How densely can bosons fill a Landau level with some angular momenta forbidden?

Bosons with four flavours occupy one Landau level of the infinite plane, with magnetic length 1, and m is a pair's relative angular momentum. We bound the greatest filling ν, in particles per flux quantum, at which (a) no pair has m = 0, 1 or 2; (b) no pair has m = 0, 1, 2 or 3.

Ceilings on ν are rounded up, and ratios come from the printed numbers.

The guiding centres Rⱼ have a structure factor s = ⟨|Σⱼ exp(ik·Rⱼ)|²⟩/N ≥ 0, averaged over angles and without the mean density's peak. Write x = k² and [f] = ∫s f exp(−x/2) dx. A particle has on average aₘ = 2ν − 2(−1)ᵐ + [Lₘ] ≥ 0 partners of relative angular momentum m, with Laguerre's Lₘ(x). Swapping a pair's flavours gives (−1)ᵐ, so the SU(4) generators' structure factor, also nonnegative, has moments [Lₘ]′ = 15/2 + (3/4)aₘ for even m and −15/2 − (5/4)aₘ for odd m. A nonnegative function has a nonnegative moment, and adding amplitudes until only ν is left caps ν. Interval arithmetic proves each inequality for all x ≥ 0.

(a) a₀ = a₁ = a₂ = 0. Halperin's state, with powers 4 (like) and 3 (unlike), reaches ν = 4/13.
W = 0.63L₀ + 0.25L₁ + 0.13L₂ = 1.01 − 0.51x + 0.13x²/2 ≥ 0

x | 0.5 | 1 | 2 | 4 | 7 | 10 | 15
W | 0.771 | 0.565 | 0.250 | 0.010 | 0.625 | 2.410 | 7.985

So 0 ≤ [W] = 1.02 − 2.02ν, and ν ≤ 0.5050.

(b) a₀ = a₁ = a₂ = a₃ = 0. Laughlin's Π(zᵢ − zⱼ)⁴, in one flavour, reaches ν = 1/4.
W = 0.554L₀ + 0.256L₁ + 0.152L₂ + 0.043L₃ − 0.006L₅ = 0.999 − 0.659x + 0.221x²/2 + 0.017x³/6 − 0.03x⁴/24 + 0.006x⁵/120 ≥ 0

x | 0.5 | 1 | 2 | 3.2 | 7 | 10 | 14.2
W | 0.697 | 0.452 | 0.127 | 0.0003 | 0.611 | 0.792 | 0.079

So 0 ≤ [W] + 0.006a₅ = 0.826 − 1.998ν, and ν ≤ 0.4135.

Optimized ceilings on ν follow, first from the pair constraints up to a given m, and last with one group of them left out.

Constraints | (a) | (b) | Time
m ≤ 2 | 0.5001 | – | 0.03 s
m ≤ 3 | 0.5001 | 0.5001 | 0.03 s
m ≤ 5 | 0.5001 | 0.4125 | 0.03 s
m ≤ 7 | 0.4971 | 0.4016 | 0.04 s
m ≤ 11 | 0.4880 | 0.3987 | 0.09 s
m ≤ 15 | 0.4878 | 0.3987 | 0.1 s
m ≤ 19 | 0.4875 | 0.3985 | 0.1 s
m ≤ 19 without aₘ ≥ 0 | 0.5001 | 0.4334 | –
m ≤ 19 without the flavour channel | 0.4875 | 0.3985 | –

So the greatest filling lies (a) between 4/13 and 0.4875, a ratio of 1.58; (b) between 1/4 and 0.3985, a ratio of 1.59. With pair constraints alone, the relaxations' optima begin with these uncertified amplitudes, where 0 means under 0.0005:

m | 0 | 1 | 2 | 3 | 4 | 5 | 6 | 7 | 8 | 9
(a) aₘ | 0 | 0 | 0 | 4.65 | 1.21 | 0 | 0 | 0 | 0 | 0
(b) aₘ | 0 | 0 | 0 | 0 | 5.89 | 0 | 0 | 0 | 0 | 0